Josephson array at offset charge 1/2 on the hexagonal close-packed lattice: moment bootstrap

On the infinite hexagonal close-packed lattice, each site has a phase θ and an integer charge n = −i∂/∂θ. A site has 6 in-plane bonds and 6 interlayer bonds. With ν = n − 1/2 and θ_ij = θ_i − θ_j,
H = ½ Σ ν_i² + (1/18) Σ_⟨ij⟩ ν_i ν_j − 0.05 Σ_in-plane cos θ_ij − 0.0125 Σ_interlayer cos θ_ij.
Bound the ground-state energy per site, e.

Bounds and proved ranges are rounded outwards (lower ends down, upper ends up). Gaps come from the rounded bounds.

A first lower bound is an uncertainty relation. Let C + iS = 0.05 Σ_in-plane exp i(θ − θ_j) + 0.0125 Σ_interlayer exp i(θ − θ_j) around a site, so that C² + S² ≤ 9/64. For A = ν − i(5/3)S, A†A ≥ 0 reads ν² ≥ (5/3)C − (25/9)S². Using 2ν_i ν_j ≥ −ν_i² − ν_j², a site's energy is at least (1/6)ν² − ½C ≥ (25/54)C² − (2/9)C − 25/384, so e ≥ −0.092. Using instead ν² ≥ 1/4 and C ≤ 3/8 gives −7/48.

Trial states give the upper bounds 0.0687 from a mean-field product with ⟨n⟩ = 0.50 and |⟨exp iθ⟩| = 0.59; 0.0659 from a product of clusters of 4 sites.

The bootstrap works with the moments of a large periodic lattice's ground state, which stays a ground state when averaged over the space group, complex conjugation, the global phase and (θ, ν) → (−θ, −ν). Let 1 be a neighbour of site 0 across an in-plane bond and 2 be a neighbour across an interlayer bond, and average over the choices. Products are Weyl-ordered. Then
e = ½⟨ν²⟩ + (1/6)⟨ν₀ν₁⟩ + (1/6)⟨ν₀ν₂⟩ − 0.15⟨cos(θ₀ − θ₁)⟩ − 0.0375⟨cos(θ₀ − θ₂)⟩.
Minimizing this under constraints that the ground state obeys gives a lower bound. For any operators O, the matrix ⟨O†O′⟩ is positive (positivity), and ⟨[H, O]⟩ = 0 (stationarity). As no O can lower the energy, the matrix G(O, O′) = ½⟨O†[H, O′] + O′†[H, O]⟩ is positive too (stability). For example,
G(ν, ν) = 0.15⟨cos(θ₀ − θ₁)⟩ + 0.0375⟨cos(θ₀ − θ₂)⟩
G(exp(iθ), exp(iθ)) = 1/2

The first rung is positivity for the operators 1, ν₀, and ν_j and exp ±iθ_0j for the 12 neighbours j of site 0. Later rungs add stationarity and stability, which grow with the moments in use, and these groups of operators (not counting any that the first rung has):
phases (13 operators): exp iθ within one step
doubles (24 operators): exp 2iθ_ij on bonds at site 0
kicks (74 operators): exp iθ_i times 1, ν_i, ν_j or exp iθ_ij on the same bonds
currents (48 operators): ν_i exp ±iθ_ij there
integers: ⟨O†N(N − 1)O′⟩ is positive for phase factors O, as N = n₀ or n₀ + n_j is a whole number
Each dual certificate is checked in interval arithmetic. Its residual is controlled by a priori bounds from ⟨ν²⟩ ≤ 2.4, which holds because e is at most the energy of n = 0.

Each row keeps the earlier constraints. Where there was a choice, the first column shows the gap that each candidate would leave, and the best was taken. Gaps to 0.0659 are relative to the best trial state's gain over the state n = 0, which is 5/24 − 0.0659 ≈ 0.1424.
gap if added | added | moments | largest matrix | e ≥ | gap | seconds (other candidates excluded)
– | first rung | 29 | 38 | −0.0275 | 66% | 0.03
phases 66%, doubles 62%, kicks 53%, currents 53%, integers 38%, stationarity 66%, stability 66% | integers | 386 | 38 | 0.0114 | 38% | 0.08
phases 38%, doubles 32%, kicks 22%, currents 23%, stationarity 38%, stability 38% | kicks | 432 | 74 | 0.0344 | 22% | 0.2
phases 22%, doubles 22%, currents 20%, stationarity 22%, stability 22% | currents | 442 | 86 | 0.0373 | 20% | 0.4
phases 20%, doubles 20%, stationarity 20%, stability 20% | doubles | 454 | 110 | 0.0381 | 20% | 0.5
phases 20%, stationarity 19%, stability 20% | stationarity | 454 | 110 | 0.0382 | 19% | 0.5
phases 19%, stability 19% | phases | 454 | 110 | 0.0382 | 19% | 0.6
– | stability | 3040 | 110 | 0.0382 | 19% | 34
The last rung has 96 stationarity equations. Its gap is 52% without integers, 22% without currents, 20% without doubles, 20% without stationarity and still 19% without any one of phases, stability or kicks.

Some optimal moments of the first and last rungs follow. They are uncertified, and quantities at an optimum use their unrounded values. Extremizing a moment on the last rung, with the energy held below the best trial state's, proves a range for it. A dash marks a first-rung moment that isn't in e, or a range that wasn't calculated.
moment | first rung | last rung | proved range
⟨ν²⟩ | 0.06 | 0.26 | 0.24 to 0.36
⟨cos(θ₀ − θ₁)⟩ | 0.31 | 0.41 | 0.16 to 0.50
⟨cos(θ₀ − θ₂)⟩ | 0.26 | 0.34 | −0.36 to 0.49
⟨ν₀ν₁⟩ | −0.008 | −0.058 | –
⟨cos(2θ₀ − 2θ₁)⟩ | – | 0.011 | –
In all, 0.0382 ≤ e ≤ 0.0659.

With integers, kicks, currents, doubles and stationarity added, at other Josephson couplings:
factor | e ≥ | trial state's e | ⟨ν²⟩
1/4 | 0.0880 | 0.0970 | 0.249 to 0.274
1/2 | 0.072 | 0.097 | 0.249 to 0.320
2 | −0.046 | −0.011 | 0.25 to 0.46
4 | −0.255 | −0.211 | 0.35 to 0.65